Density-matrix bounds for the nitrate radical (NO₃) as the N–O1 bond stretches, (5e, 5o)

The model geometry is planar D3h, with these bond lengths in Å: each N–O 1.22. From there N–O1 is set to r = 1, 1.22, 1.5, 1.8, 2.1 and 2.4 Å, the pieces moving rigidly. At each point H is the Coulomb Hamiltonian of 5 electrons in the 5 natural orbitals of a ²B₂ CASSCF/cc-pVDZ solution, with 13 inner orbitals (7 a₁, 1 a₂, 2 b₁, 3 b₂) kept full. This finite model is defined by its integrals in double precision, and its lower bounds say nothing about the continuum.

Orbitals at 1.22 Å (C2v labels; main atomic weights; outer means beyond the valence shells):
1 (b₂): mixed; O2/O3 2p 69%, N 2p 22%
2 (a₁): σ(N–O1); O1 2p 55%, N 2p 29%
3 (b₂): O1 2p
4 (a₁): σ*(N–O1); O1 2p 32%, N 2p 29%, N 2s 19%
5 (b₁): outer

E(r) is H's lowest doublet eigenvalue, in millihartree (mEh) from −278.813 hartree. The correlation energy will mean its depth below Φ, the high-spin determinant of these orbitals with most weight in that state. How do the lower bounds hold up along this path, and what do they prove about its shape?

Energy bounds are rounded outwards (lower ones down, upper ones up). The gaps and percentages that follow come from the printed numbers, and are rounded up where marked ≤.

⟨H⟩ is linear in the one- and two-electron density matrices (the moments), so its minimum under conditions that every state obeys is a lower bound, here certified in interval arithmetic. The minimizing moments are called the optimum. With annihilators a, occupations n = a†a and their total N, ⟨B†B⟩ ≥ 0 for any linear combination B of monomials aa (D), a†a† (Q) or a†a (G). For aaa (T1) or a†aa (T2), the three-electron terms cancel in ⟨B†B + BB†⟩ ≥ 0. With S_z = S = 1/2, the sum rules are ⟨X(N↑ − 3)⟩ = ⟨X(N↓ − 2)⟩ = ⟨XS₊⟩ = 0 for X = 1 or a†a.

Full CI gives the trial state Ψ (²B₂), which is numerically exact, so the gaps below are the lower bounds' own slack.
r | natural occupations | weight of Φ | correlation energy | E ≤
1 Å | 2.00 1.99 1.00 0.01 0.00 | 1.00 | 14.8 | 90.948
1.22 Å | 2.00 1.98 1.00 0.02 0.00 | 0.99 | 26.3 | −26.459
1.5 Å | 2.00 1.94 1.00 0.06 0.00 | 0.97 | 43.2 | −28.357
1.8 Å | 2.00 1.79 1.00 0.21 0.00 | 0.88 | 75.5 | −3.272
2.1 Å | 2.00 1.52 1.00 0.48 0.00 | 0.71 | 124 | 7.021
2.4 Å | 2.00 1.30 1.00 0.70 0.00 | 0.55 | 172 | 8.618
At 2.4 Å, Φ is a poor reference. It may lie well above the Hartree–Fock determinant, which would make the relative gaps there look smaller.

Lower bounds, with each gap as a share of the correlation energy:
r | DQ | DQG | DQG+T1 | DQG+T1+T2
1 Å | 79.81 (75%) | 90.870 (0.53%) | 90.935 (0.088%) | 90.947 (≤ 0.0068%)
1.22 Å | −45.67 (73%) | −26.615 (0.59%) | −26.468 (0.034%) | −26.460 (≤ 0.0039%)
1.5 Å | −48.6 (47%) | −28.449 (0.21%) | −28.363 (0.014%) | −28.358 (≤ 0.0024%)
1.8 Å | −31.4 (37%) | −3.306 (0.045%) | −3.274 (≤ 0.0027%) | −3.273 (≤ 0.0014%)
2.1 Å | −34.2 (33%) | 7.017 (0.0032%) | 7.020 (≤ 0.00081%) | 7.020 (≤ 0.00081%)
2.4 Å | −44.8 (31%) | 8.616 (≤ 0.0012%) | 8.617 (≤ 0.00059%) | 8.617 (≤ 0.00059%)
mean seconds | 0.03 | 0.06 | 0.1 | 0.3

Next is the DQG optimum, uncertified. An eigenvalue is the least value of a condition's mean square over B with coefficients of norm 1 (– if above −10⁻⁵). Points where its gap is at most 0.002 mEh are left out.
r | DQG gap | largest difference from Ψ's occupations | T1 eigenvalue | T2 eigenvalue | gap closed by T1
1 Å | 0.078 | 0.0001 | −0.00010 | −0.00014 | 83%
1.22 Å | 0.156 | 0.0004 | −0.00037 | −0.00052 | 94%
1.5 Å | 0.092 | 0.0003 | −0.00025 | −0.00031 | 93%
1.8 Å | 0.034 | 0.0001 | −0.00008 | −0.00014 | 94%
2.1 Å | 0.004 | 0.0001 | −0.00002 | −0.00004 | 75%

At 1.22 Å, where the DQG gap is largest in mEh, Ψ has the leading weights |22100⟩ 0.989, |20120⟩ 0.0078, |11210⟩ 0.0015 (digits are occupations of that point's natural orbitals, in order). The DQG optimum violates T1, for example on orbitals 2 [σ(N–O1)], 4 [σ*(N–O1)] and 5 [outer]. Take B₁ = a₅↓a₅↑a₂↓ and B₂ = a₄↓a₄↑a₂↓ (braces are anticommutators).
rounded mean of | Ψ | DQG
{B₁†, B₁} = n₂↓n₅↑n₅↓ + (1−n₂↓)(1−n₅↑)(1−n₅↓) = 1 − n₂↓ − n₅↑ − n₅↓ + n₂↓n₅↑ + n₂↓n₅↓ + n₅↑n₅↓ | 0.00923 | 0.00906
{B₂†, B₂} = n₂↓n₄↑n₄↓ + (1−n₂↓)(1−n₄↑)(1−n₄↓) | 0.00045 | 0.00024
{B₁†, B₂} = [n₂↓ + (1−n₂↓)]a†₅↑a†₅↓a₄↓a₄↑ = a†₅↑a†₅↓a₄↓a₄↑ | 0.00178 | 0.00186
In the last column the cross term's size exceeds the Cauchy–Schwarz limit √(0.00906×0.00024) = 0.00147. For B = B₁ − 4B₂, ⟨B†B + BB†⟩ = 0.00906 + 16×0.00024 − 8×0.00186 = −0.00198, against 0.00219 in Ψ. Alone, this 2×2 block gives E ≥ −26.598, closing 11% of the gap.

That optimum also violates T2, for example on orbitals 1 [mixed], 2 [σ(N–O1)], 3 [O1 2p], 4 [σ*(N–O1)] and 5 [outer]. Take B₁ = a†₁↓a₅↓a₂↑ and B₂ = a†₃↓a₅↓a₄↑.
rounded mean of | Ψ | DQG
{B₁†, B₁} = (1−n₁↓)n₂↑n₅↓ + n₁↓(1−n₂↑)(1−n₅↓) = n₁↓ − n₁↓n₂↑ − n₁↓n₅↓ + n₂↑n₅↓ | 0.00799 | 0.00796
{B₂†, B₂} = (1−n₃↓)n₄↑n₅↓ + n₃↓(1−n₄↑)(1−n₅↓) | 0.00061 | 0.00050
{B₁†, B₂} = [n₅↓ + (1−n₅↓)]a†₂↑a†₃↓a₄↑a₁↓ = a†₂↑a†₃↓a₄↑a₁↓ | −0.00218 | −0.00230
In the last column the cross term's size exceeds the Cauchy–Schwarz limit √(0.00796×0.00050) = 0.00199. For B = B₁ + 3B₂, ⟨B†B + BB†⟩ = 0.00796 + 9×0.00050 − 6×0.00230 = −0.00134, against 0.00040 in Ψ. Alone, this 2×2 block gives E ≥ −26.599, closing 10% of the gap.

One point's lower bound and another's upper bound enclose E(2.4 Å) − E(1.5 Å), which the trial energies put at 36.975.
conditions | at least | at most | width over that
DQG | 8.616 − (−28.357) = 36.973 | 8.618 − (−28.449) = 37.067 | 0.25%
DQG+T1 | 8.617 − (−28.357) = 36.974 | 8.618 − (−28.363) = 36.981 | 0.019%
DQG+T1+T2 | 8.617 − (−28.357) = 36.974 | 8.618 − (−28.358) = 36.976 | 0.0054%
DQG proves that 1.5 Å is the lowest of these points in this orbital space, whereas DQ cannot rule out 1.22 Å, 1.8 Å, 2.1 Å or 2.4 Å. That order need not hold for the real molecule.